A few dressed operators in place of all of T1 and T2: two N–H σ bonds and two lone pairs of fluoramine with its N–H3 and N–H4 bonds stretched to 1.40 Å

Fluoramine (FH₂N, SMILES NF), with its N–H3 and N–H4 bonds stretched from 1.02 to 1.40 Å. We keep 8 electrons in 6 localized RHF/cc-pVDZ orbitals, and freeze the other 10. Filled in the mean field: 1 = sp(N), 2 = p(F), 3 = σ(N–H3), 4 = σ(N–H4). Empty: 5 = σ*(N–H3), 6 = σ*(N–H4).

H = Σ h_pq E_pq + ½ Σ (pq|rs)(E_pq E_rs − δ_qr E_ps), where E_pq = a_p†a_q + b_p†b_q, and a and b annihilate up and down electrons. Our bounds are for this finite model, defined by these rounded integrals, with h_pq = h_qp, (pq|rs) = (qp|rs) = (rs|pq) and all others zero. Repulsion integrals under 10 were replaced by their mean field. All energies are in millihartree.
h11 = −4012, h22 = −3367, h33 = −3632, h44 = −3632, h55 = −3008, h66 = −3008, h13 = −218, h14 = −218, h15 = −15, h16 = −15, h23 = 57, h24 = −57, h25 = −23, h26 = 23, h34 = −168, h35 = −671, h36 = −3, h45 = −3, h46 = −671, h56 = 23
(11|11) = 805, (11|22) = 318, (11|33) = 485, (11|44) = 485, (11|55) = 471, (11|66) = 471, (22|22) = 899, (22|33) = 297, (22|44) = 297, (22|55) = 288, (22|66) = 288, (33|33) = 636, (33|44) = 421, (33|55) = 585, (33|66) = 394, (44|44) = 636, (44|55) = 394, (44|66) = 585, (55|55) = 591, (55|66) = 372, (66|66) = 591
(13|13) = 33, (14|14) = 33, (15|15) = 39, (16|16) = 39, (34|34) = 23, (35|35) = 177, (36|36) = 18, (45|45) = 18, (46|46) = 177, (56|56) = 16
(11|15) = −20, (11|16) = −20, (11|35) = 162, (11|36) = −24, (11|45) = −24, (11|46) = 162, (11|56) = −42, (22|25) = 46, (22|26) = −46, (22|35) = 52, (22|46) = 52, (33|13) = 44, (33|15) = 41, (33|16) = −17, (33|25) = −16, (33|34) = 27, (33|35) = 51, (33|45) = 26, (33|46) = 120, (44|14) = 44, (44|15) = −17, (44|16) = 41, (44|26) = 16, (44|34) = 27, (44|35) = 120, (44|36) = 26, (44|46) = 51, (55|13) = 27, (55|15) = 32, (55|16) = −12, (55|25) = −18, (55|34) = 14, (55|45) = 20, (55|46) = 114, (66|14) = 27, (66|15) = −12, (66|16) = 32, (66|26) = 18, (66|34) = 14, (66|35) = 114, (66|36) = 20
(13|14) = −13, (13|15) = 33, (13|16) = −17, (13|35) = 13, (14|15) = −17, (14|16) = 33, (14|46) = 13, (15|16) = −19, (23|35) = −10, (24|46) = 10, (34|35) = 17, (34|36) = 16, (34|45) = 16, (34|46) = 17, (34|56) = 14, (35|46) = 64, (35|56) = −10, (36|45) = 12, (36|56) = 14, (45|56) = 14, (46|56) = −10

Can we bound the energy E of the lowest singlet to within 0.15 with a few well-chosen sums of cubic operators? The variational 2-RDM (two-electron reduced density matrix) lower bound, or bootstrap, is a semidefinite program. Its unknowns are the one- and two-body moments (expectation values), and it minimizes ⟨H⟩ under conditions that the true state meets. The moments that it finds, the minimizer, need not be those of any state. They can be taken real, and averaged over spin rotations. We start with the sum rules ⟨N⟩ = 8, ⟨E_pq N⟩ = 8⟨E_pq⟩ and ⟨S²⟩ = 0, and with ⟨O†O⟩ ≥ 0 for every O that removes two electrons (the P condition), adds two (Q) or moves one (G). The three-index conditions T1 and T2 are large, so we impose them only on a few chosen operators, such as eigenvectors of their matrices at the current minimizer. Each can give a separate inequality, or a row of a small matrix, which covers their combinations too. At each step we try further conditions, shortlist them by their results, and from that list keep the cheapest that meets the target, or else the cheapest that gains at least half as much as the best.

For orbital 1, say, α1 = a1†a1, β1 = b1†b1, α1′ = 1 − α1, n1 = E11, m1 = 2 − n1, S1 is its spin, and d1 projects on double occupation. A configuration lists the number of electrons in each orbital. The upper bound comes from a trial state, here the lowest singlet eigenvector, at −17350.119. Its main configurations, with their weights rounded down, are 222200 92.5%, 220220 2.9%, 222002 2.9%, 221111 0.48%, 121220 0.19%, 122102 0.19%. Numbers are computed in floating point unless they are called proved. Proved bounds are rounded outwards. Unproved energies and gains can be off by 1 in their last digit, as we round them so that they add up. Working uses the printed numbers, an expectation value given without working uses the unrounded moments, and a 0 may be a small number rounded.

Step 1. P, Q and G give −17353.347, which leaves a gap of 3.228. We show a few of the moments, rounded, in units of 10⁻⁴. We mostly pick ones that differ a lot from the trial state's, or that a test below depends on.
moment | meaning | trial state | minimizer
d6 | σ*(N–H4) doubly occupied | 342 | 366
m3n6 | holes in σ(N–H3) times electrons in σ*(N–H4) | 116 | 228
m4n5 | holes in σ(N–H4) times electrons in σ*(N–H3) | 116 | 228
n5n6 | electrons in σ*(N–H3) times electrons in σ*(N–H4) | 114 | 256
E53² | a pair from σ(N–H3) to σ*(N–H3) | −3439 | −3507
E34E65 | electrons from σ(N–H4) to σ(N–H3) and from σ*(N–H3) to σ*(N–H4) | −441 | −580
E53E64 | electrons from σ(N–H3) to σ*(N–H3) and from σ(N–H4) to σ*(N–H4) | −1140 | −1391
Against the trial state, the minimizer changes the terms of H that move no electrons by +5.18. Among the others, it saves most on moving two electrons from σ(N–H3) and σ(N–H4) to σ*(N–H3) and σ*(N–H4) (−3.51), then a pair from σ(N–H3) to σ*(N–H3) (−1.21), then a pair from σ(N–H4) to σ*(N–H4) (−1.21).
With K = n5 + n6 electrons excited, ⟨K(K − 1)⟩/⟨K⟩ would be 1 for double excitations alone. It is 1.06 in the trial state and 1.24 in the minimizer, whose excitations come in larger bunches.

Erdahl's T1 condition is ⟨O†O + OO†⟩ ≥ 0 for any sum O of products of three annihilators. The three-body terms cancel. T2 is like T1, but for products of a creator followed by two annihilators.
We count one eigenvector for each spin multiplet, and mark the quartets with a star. T1's lowest eigenvalues are −51, −48, −46, −39, −17, −13, −12, −9.6, −3.7, −3.0, 0.0. T2's lowest eigenvalues are −90, −87, −81, −77, −58, −57, −54*, −50, −50*, −50*, −47, −42. The lowest eigenvector of T2 begins 0.23 a5†a6b4 + 0.23 a6†a5b3 − 0.23 a3†a4b3 + 0.23 a4†b4a3 + 0.22 b5†b6b4 + 0.22 b6†b5b3. These terms carry 31% of its weight, and on their own give ⟨O†O + OO†⟩ = 24, so the small terms are what makes it negative.

To find the numbered tests, we scan thousands of simple three-index inequalities at the minimizer, and pick a few that it breaks, favouring short ones with a large estimated gain.

(1) This tests the amplitude for moving two electrons from σ(N–H4) and σ*(N–H3) to σ(N–H3) and σ*(N–H4) with the T2 operators u = b6†a4a6, v = b6†a3a5 and w = b5†a3a6, writing (u,v) for ⟨u†v + vu†⟩.
(u,u) = ⟨α4α6β6′ + α4′α6′β6⟩ = ⟨½ n6 − d6 + ⅔ S4·S6⟩ = ½(794) − 366 + ⅔(−28) ≈ 12.3
(v,v) = ⟨α3α5β6′ + α3′α5′β6⟩ = ⟨½ n5 − ¼ m3n5 + ¼ m3n6 − ¼ n5n6 + ⅓ S3·S5 + ⅓ S3·S6 + ⅓ S5·S6⟩ = ½(794) − ¼(1420) + ¼(228) − ¼(256) + ⅓(−28) + ⅓(23) + ⅓(−36) ≈ 21.3
(w,w) = ⟨α3β5′α6 + α3′β5α6′⟩ = ⟨½ n6 + ¼ m3n5 − ¼ m3n6 − ¼ n5n6 + ⅓ S3·S5 + ⅓ S3·S6 + ⅓ S5·S6⟩ = ½(794) + ¼(1420) − ¼(228) − ¼(256) + ⅓(−28) + ⅓(23) + ⅓(−36) ≈ 617
(u,v) = ⟨a4†a6†a5a3⟩ = ⟨⅙ E43E65 − ⅙ E63E45⟩ = ⅙(−35) − ⅙(−28) ≈ −1.2
(u,w) = ⟨−a3†b6†b5a4⟩ = ⟨−⅓ E34E65 − ⅙ E64E35⟩ = −⅓(−580) − ⅙(506) = 109
(v,w) = ⟨−a6†b6†b5a5⟩ = ⟨−½ E65²⟩ = −½(153) = −76.5
For O = 4u − 2v − w, (O,O) = 16(12.3) + 4(21.3) + 617 − 16(−1.2) − 8(109) + 4(−76.5) ≈ −260, which is impossible. The trial state gives 301. Mixing in 260/561 ≈ 46% of the trial state would repair it, so alone it can close at most that much of the gap.

T2′ extends T2 by letting each of its two squares add its own single annihilators, on any of the same orbitals, to O. Three sets in braces give the orbitals for each of O's three factors. Eigenvectors halfway to the trial state are taken at the mean of its moments and the minimizer's. Hastings's perturbative operators are [T, a_p] for empty p and [T†, a_p] for filled p, where T = ½ Σ (pi|qj) E_pi E_qj/(ε_i + ε_j − ε_p − ε_q), over filled i, j and empty p, q, has the double excitations of first-order perturbation theory, and ε is the diagonal of the Fock matrix.
A condition's cost is its number of Lagrange multipliers: one for an equation or inequality, and r(r + 1)/2 for each spin block with r rows, which makes 2034 for P, Q and G. Its gain is the rise in the bound when we add it and solve again.
To search for good orbitals for a type of condition, we estimate the gains of many choices, solve with up to three of the most promising, and list the best. Other candidates may just take the orbitals of a numbered test. In all we solve with 14 conditions, and list 12.
condition | cost | gain
lowest T1 eigenvector | 1 | 0.574
lowest T2 eigenvector | 1 | 0.838
(1) alone | 1 | 0.171
10 lowest T1 eigenvectors as separate inequalities | 10 | 1.078
10 lowest T2 eigenvectors as separate inequalities | 10 | 1.248
11 lowest T1 eigenvectors as separate inequalities | 11 | 1.078
10 lowest T2 eigenvectors as one matrix | 34 | 1.347
10 lowest T2 eigenvectors halfway to the trial state as one matrix | 34 | 1.529
10 lowest T1 eigenvectors as one matrix | 55 | 1.343
T2 on {4,5,6}†{5}{3,5,6} | 141 | 0.576
T2′ on the perturbative operators | 153 | 0.001
T2′ on the commutators [H, a_p] | 171 | 0.000
We keep the lowest T2 eigenvector, and the gap falls to 2.390.

Step 2.
moment | meaning | trial state | minimizer
m3m4 | holes in σ(N–H3) times holes in σ(N–H4) | 105 | 178
m4n5 | holes in σ(N–H4) times electrons in σ*(N–H3) | 116 | 203
n5n6 | electrons in σ*(N–H3) times electrons in σ*(N–H4) | 114 | 232
S4·S5 | spin correlation of σ(N–H4) and σ*(N–H3) | 9 | 25
E53E64 | electrons from σ(N–H3) to σ*(N–H3) and from σ(N–H4) to σ*(N–H4) | −1140 | −1381

T1's lowest eigenvalues are −39, −31, −27, −27, −21, −16, −16, −10, −6.7, −0.2, −0.1. T2's lowest eigenvalues are −64, −63, −57, −54, −50, −44, −42, −42*, −41, −35, −34, −34*.

(2) This tests the amplitude for moving a pair from σ(N–H3) to σ(N–H4) with the T2 operators u = E45a3, v = E34a5 and w = E35a4.
(u,u) = ⟨m3 − ½ m3m4 − ½ m3n5 + ½ m4n5 − 2 S4·S5⟩ = −10, which is already impossible
(v,v) = ⟨m4 − ½ m3m4 + ½ m3n5 − ½ m4n5 − 2 S3·S4⟩ = 1276
(w,w) = ⟨m4 − ½ m3m4 + ½ m3n5 − ½ m4n5 − 2 S3·S5⟩ = 1276
(u,v) = ⟨−½ E43²⟩ = −77
(u,w) = ⟨−½ E43²⟩ = −77
(v,w) = ⟨−½ m4 + ¼ m3m4 − ¼ m3n5 + ¼ m4n5 + S3·S4 + S3·S5 − S4·S5⟩ = −693
For O = 8u + v + w, (O,O) = 64(−10) + 1276 + 1276 + 16(−77) + 16(−77) + 2(−693) = −1938, which is impossible. The trial state gives 1453. So alone it can close at most 1938/3391 ≈ 57% of the gap.

We solve with 12 conditions, and list 10.
condition | cost | gain
lowest T1 eigenvector | 1 | 0.213
(2) alone | 1 | 0.059
10 lowest T1 eigenvectors as separate inequalities | 10 | 0.536
10 lowest T2 eigenvectors as separate inequalities | 10 | 0.461
20 lowest T2 eigenvectors as separate inequalities | 20 | 0.561
9 lowest T1 eigenvectors halfway to the trial state as one matrix | 45 | 0.710
10 lowest T2 eigenvectors as one matrix | 46 | 0.596
10 lowest T1 eigenvectors as one matrix | 55 | 0.642
10 lowest T2 eigenvectors in one matrix with those kept | 56 | 0.611
T2 on {3,4,5}†{3}{4,5} | 99 | 0.140
We keep the 10 lowest T1 eigenvectors as separate inequalities, and the gap falls to 1.854.

Step 3.
moment | meaning | trial state | minimizer
m1 | holes in sp(N) | 95 | 120
n5 | electrons in σ*(N–H3) | 750 | 782
n6 | electrons in σ*(N–H4) | 750 | 782
E53² | a pair from σ(N–H3) to σ*(N–H3) | −3439 | −3489
E53E64 | electrons from σ(N–H3) to σ*(N–H3) and from σ(N–H4) to σ*(N–H4) | −1140 | −1288

T1's lowest eigenvalues are −12, −8.4, −8.2, −7.6, −5.3, −4.7, −2.1, −1.2, −0.8. T2's lowest eigenvalues are −22, −21, −19, −19, −18, −17, −17, −15, −14*, −14*, −14, −14. The lowest eigenvector of T2 begins 0.25 a4†b4a3 − 0.25 a3†a4b3 + 0.21 a6†b6a6 + 0.21 a5†b5a5 − 0.20 a6†b6a4. These terms carry 25% of its weight, and on their own give ⟨O†O + OO†⟩ = 40.

condition | cost | gain
9 lowest T1 eigenvectors as separate inequalities | 9 | 0.305
10 lowest T2 eigenvectors as separate inequalities | 10 | 0.510
10 lowest T2 eigenvectors as one matrix | 39 | 0.689
10 lowest T2 eigenvectors halfway to the trial state as one matrix | 39 | 0.660
9 lowest T1 eigenvectors as one matrix | 45 | 0.523
10 lowest T2 eigenvectors in one matrix with those kept | 48 | 0.695
T2 on {4,5,6}†{6}{4,5} | 99 | 0.003
T2′ on the perturbative operators | 153 | 0.004
9 lowest T1 eigenvectors in one matrix with those kept | 190 | 0.743
We keep the 10 lowest T2 eigenvectors as separate inequalities, and the gap falls to 1.344.

Step 4.
moment | meaning | trial state | minimizer
m3m4 | holes in σ(N–H3) times holes in σ(N–H4) | 105 | 148
n5n6 | electrons in σ*(N–H3) times electrons in σ*(N–H4) | 114 | 180
S5·S6 | spin correlation of σ*(N–H3) and σ*(N–H4) | −31 | −45
E54n5 | an electron from σ(N–H4) to σ*(N–H3), times electrons in σ*(N–H3) | 4 | −16
E53E64 | electrons from σ(N–H3) to σ*(N–H3) and from σ(N–H4) to σ*(N–H4) | −1140 | −1283
Against the trial state, the minimizer changes the terms of H that move no electrons by +2.72. Among the others, it saves most on moving two electrons from σ(N–H3) and σ(N–H4) to σ*(N–H3) and σ*(N–H4) (−1.91).

T1's lowest eigenvalues are −20, −17, −14, −8.2, −4.4, −4.2, −2.1, −0.5. T2's lowest eigenvalues are −32, −30, −26, −25, −24, −20, −19*, −18, −18*, −17, −16*, −12. The lowest eigenvector of T2 begins 0.25 a4†a5b4 + 0.24 a3†a6b3 + 0.23 a5†b5a5 + 0.23 a6†b6a6 − 0.20 a6†b6a4. These terms carry 27% of its weight, and on their own give ⟨O†O + OO†⟩ = 42.

(3) This tests the amplitude for moving two electrons from σ(N–H3) and σ*(N–H3) to σ(N–H4) and σ*(N–H4) with the T2 operators u = b4†a3a5, v = b5†a5a6 and w = b5†a3a5.
(u,u) = ⟨α3β4′α5 + α3′β4α5′⟩ = ⟨½ m3 − ¼ m3m4 − ¼ m3n5 + ¼ m4n5 + ⅓ S3·S4 + ⅓ S3·S5 + ⅓ S4·S5⟩ = ½(718) − ¼(148) − ¼(1371) + ¼(163) + ⅓(−40) + ⅓(−23) + ⅓(16) ≈ 4.3
(v,v) = ⟨α5β5′α6 + α5′β5α6′⟩ = ⟨½ n5 − d5 + ⅔ S5·S6⟩ = ½(777) − 350 + ⅔(−45) = 8.5
(w,w) = ⟨α3α5β5′ + α3′α5′β5⟩ = ⟨½ n5 − d5 + ⅔ S3·S5⟩ = ½(777) − 350 + ⅔(−23) ≈ 23.2
(u,v) = ⟨a6†b4†b5a3⟩ = ⟨⅙ E43E65 + ⅓ E63E45⟩ = ⅙(−43) + ⅓(2) = −6.5
(u,w) = ⟨b5†b4α3′ − b5†b4α5⟩ = ⟨−½ E54n5 + ⅓ E54m3 − ⅙ E53E34⟩ = −½(−16) + ⅓(−9) − ⅙(−16) ≈ 7.7
(v,w) = ⟨−a6†a3α5 + a6†a3β5⟩ = ⟨⅙ E63n5 + ⅓ E53E65⟩ = ⅙(1) + ⅓(33) ≈ 11.2
For O = 2u + 2v − w, (O,O) = 4(4.3) + 4(8.5) + 23.2 + 8(−6.5) − 4(7.7) − 4(11.2) ≈ −53, which is impossible. The trial state gives 37.

We solve with 12 conditions, and list 10.
condition | cost | gain
lowest T1 eigenvector | 1 | 0.176
(3) with any coefficients | 6 | 0.023
8 lowest T1 eigenvectors as separate inequalities | 8 | 0.270
10 lowest T2 eigenvectors as separate inequalities | 10 | 0.271
10 lowest T2 eigenvectors halfway to the trial state as one matrix | 34 | 0.355
8 lowest T1 eigenvectors as one matrix | 36 | 0.375
10 lowest T2 eigenvectors as one matrix | 39 | 0.325
10 lowest T2 eigenvectors in one matrix with those kept | 163 | 0.528
8 lowest T1 eigenvectors in one matrix with those kept | 171 | 0.506
T2 on {3,4,6}†{4,6}{5,6} | 276 | 0.053
We keep the 8 lowest T1 eigenvectors as separate inequalities, and the gap falls to 1.074.

Step 5.
moment | meaning | trial state | minimizer
m1 | holes in sp(N) | 95 | 116
n5 | electrons in σ*(N–H3) | 750 | 786
n6 | electrons in σ*(N–H4) | 750 | 786
E53² | a pair from σ(N–H3) to σ*(N–H3) | −3439 | −3503
E64² | a pair from σ(N–H4) to σ*(N–H4) | −3439 | −3503

T1's lowest eigenvalues are −7.8, −6.7, −6.4, −5.4, −4.2, −2.9, −2.1, −0.1, −0.1. T2's lowest eigenvalues are −14, −14, −13, −13, −12, −11, −11, −9.1, −8.9*, −8.2*, −7.6*, −7.6.

We solve with 11 conditions, and list 9.
condition | cost | gain
lowest T1 eigenvector | 1 | 0.007
9 lowest T1 eigenvectors as separate inequalities | 9 | 0.118
10 lowest T2 eigenvectors as separate inequalities | 10 | 0.065
10 lowest T2 eigenvectors as one matrix | 39 | 0.124
9 lowest T1 eigenvectors as one matrix | 45 | 0.249
20 lowest T2 eigenvectors as one matrix | 146 | 0.350
10 lowest T2 eigenvectors in one matrix with those kept | 163 | 0.312
T2 on {1,3,4,5,6}†{6}{3,5} | 265 | 0.008
9 lowest T1 eigenvectors in one matrix with those kept | 378 | 0.339
We keep the 9 lowest T1 eigenvectors as one matrix, and the gap falls to 0.825.

Step 6.
moment | meaning | trial state | minimizer
m3m4 | holes in σ(N–H3) times holes in σ(N–H4) | 105 | 68
m3n6 | holes in σ(N–H3) times electrons in σ*(N–H4) | 116 | 78
m4n5 | holes in σ(N–H4) times electrons in σ*(N–H3) | 116 | 79
E53² | a pair from σ(N–H3) to σ*(N–H3) | −3439 | −3483
E64² | a pair from σ(N–H4) to σ*(N–H4) | −3439 | −3484

T1's lowest eigenvalues are −5.4, −3.7, −3.7, −2.1, −1.7, −1.5, −0.7, −0.2, 0.0. T2's lowest eigenvalues are −13, −12, −11, −10, −9.0, −8.4, −8.0, −7.3*, −6.6, −6.1, −6.0*, −5.9. The lowest eigenvector of T2 begins 0.36 a3†a6b3 + 0.29 a3†b3a3 + 0.25 a5†a5b3 + 0.21 b5†b5b3 − 0.21 a6†a6b4. These terms carry 36% of its weight, and on their own give ⟨O†O + OO†⟩ = 917.

We solve with 10 conditions, and list 9.
condition | cost | gain
lowest T1 eigenvector | 1 | 0.012
9 lowest T1 eigenvectors as separate inequalities | 9 | 0.027
10 lowest T2 eigenvectors as separate inequalities | 10 | 0.084
9 lowest T1 eigenvectors as one matrix | 45 | 0.086
10 lowest T2 eigenvectors as one matrix | 46 | 0.140
20 lowest T2 eigenvectors as one matrix | 146 | 0.188
10 lowest T2 eigenvectors in one matrix with those kept | 177 | 0.276
T2 on {3,5,6}†{3,5}{5,6} | 276 | 0.008
9 lowest T1 eigenvectors in one matrix with those kept | 666 | 0.160
We keep the 10 lowest T2 eigenvectors as one matrix, and the gap falls to 0.685.

We stop here, at our limit of six steps.

These six additions cost 120, and fall short of the target. Leaving out each addition in turn would lose 0.000, 0.000, 0.828, 0.035, 0.317 and 0.140. For comparison, P, Q and G would leave 0.809 with all of T1 at a cost of 2695, or 0.129 with all of T2′ at a cost of 30201.

For the conditions that we kept, the Lagrange multipliers write H as a constant plus terms with nonnegative expectation values (a sum-of-squares certificate, too long to print). Rounding them and the trial state, checking in exact arithmetic and rounding the result outwards proves −17350.804 ≤ E ≤ −17350.118.
Evaluating the certificate in the trial state shows where the remaining gap is, rounded so as to add up: 0.019 in P, 0.093 in Q, 0.281 in G, 0.161 in step 3's addition, 0.017 in step 4's addition, 0.064 in step 5's addition and 0.050 in step 6's addition. The other conditions have under 0.001 each.